The saturation field of a Heisenberg magnet on an infinite decorated chain of three sites per cell

Site i has spin sᵢ and spin vector Sᵢ (ħ = 1). H is the sum of h over all shifts of the site numbers by multiples of 3. When −BΣᵢ Sᵢᶻ is added, the fully polarized state is a ground state exactly when B ≥ B*. Enclose B* for
  (a) h = 2S₁·S₂ + 2S₁·S₄ + 2S₁·S₅ + 2S₂·S₃ + S₂·S₆ + 2S₃·S₆, with spin 1 on sites 1 and 3; 1/2 on site 2
  (b) h = S₁·S₂ + S₁·S₄ + S₁·S₅ + S₂·S₃ + S₂·S₆ + S₃·S₆, with all spins 1
  (c) h = S₁·S₂ + S₁·S₄ + S₁·S₅ + S₂·S₃ + S₂·S₆ + S₃·S₆, with spin 1 on sites 1 and 3; 1/2 on site 2
  (d) h = S₁·S₂ + S₁·S₄ + S₁·S₅ + S₂·S₃ + S₂·S₆ + S₃·S₆, with all spins 1/2

(a) Put nᵢ = sᵢ − Sᵢᶻ ≥ 0 and let J be the couplings. Counted from the polarized state, the energy is Σ Jnᵢnⱼ + Σ (B − Σⱼ Jsⱼ)nᵢ plus the transverse exchange. With |A|² = A†A, that exchange is the cross part of W/2, where
  W = |S₃⁺ + S₆⁺|² + 2|S₁⁺ + S₄⁺ + S₅⁺|² + (1/2)|2S₂⁺ + 2S₃⁺ + S₆⁺|² + translates.
The rest of W is Σ κᵢSᵢ⁻Sᵢ⁺, and Sᵢ⁻Sᵢ⁺ = nᵢ(2sᵢ + 1 − nᵢ) ≤ 2sᵢnᵢ. Both W and Σ Jnᵢnⱼ are nonnegative and can be dropped. So no number of flips lowers the energy once B ≥ Σⱼ Jsⱼ + κᵢsᵢ at every site:
site | Σⱼ Jsⱼ | κᵢ | field
1 | 6 | 2 + 2 = 4 | 10
2 | 7 | 2 + 2 = 4 | 9
3 | 11/2 | 1 + 1 + 2 + 1/2 = 9/2 | 10
So B* ≤ 10.

One magnon, made by Σ uᵢSᵢ⁻, lowers the energy if B < Σ Jsᵢsⱼ(uᵢ − uⱼ)²/Σ sᵢuᵢ². With u = (1, 0, 0), changing sign from cell to cell,
  B* ≥ [2·1² + 2·2²]/[1²] = 10. The bounds meet, so B* = 10.

(b) Now
  W = |S₁⁺ + S₄⁺ + S₅⁺|² + |S₂⁺ + S₃⁺ + S₆⁺|² + translates.
It is enough that B reach these fields:
site | Σⱼ Jsⱼ | κᵢ | field
1 | 4 | 1 + 1 = 2 | 6
2 | 4 | 1 + 1 = 2 | 6
3 | 4 | 1 + 1 = 2 | 6
So B* ≤ 6.

With u = (−1, 2, −1) in every cell,
  B* ≥ [4·3²]/[2·1² + 2²] = 6. The bounds meet, so B* = 6.

(c) Now
  W = |S₁⁺ + S₄⁺ + S₅⁺|² + |S₂⁺ + S₃⁺ + S₆⁺|² + translates.
It is enough that B reach these fields:
site | Σⱼ Jsⱼ | κᵢ | field
1 | 3 | 1 + 1 = 2 | 5
2 | 4 | 1 + 1 = 2 | 5
3 | 3 | 1 + 1 = 2 | 5
So B* ≤ 5.

With u = (−1, 4, −1) in every cell,
  B* ≥ [2·5²]/[2·1² + (1/2)·4²] = 5. The bounds meet, so B* = 5.

(d) Now
  W = |S₁⁺ + S₄⁺ + S₅⁺|² + |S₂⁺ + S₃⁺ + S₆⁺|² + translates.
It is enough that B reach these fields:
site | Σⱼ Jsⱼ | κᵢ | field
1 | 2 | 1 + 1 = 2 | 3
2 | 2 | 1 + 1 = 2 | 3
3 | 2 | 1 + 1 = 2 | 3
So B* ≤ 3.

With u = (−1, 2, −1) in every cell,
  B* ≥ [3²]/[1² + (1/2)·2²] = 3. The bounds meet, so B* = 3.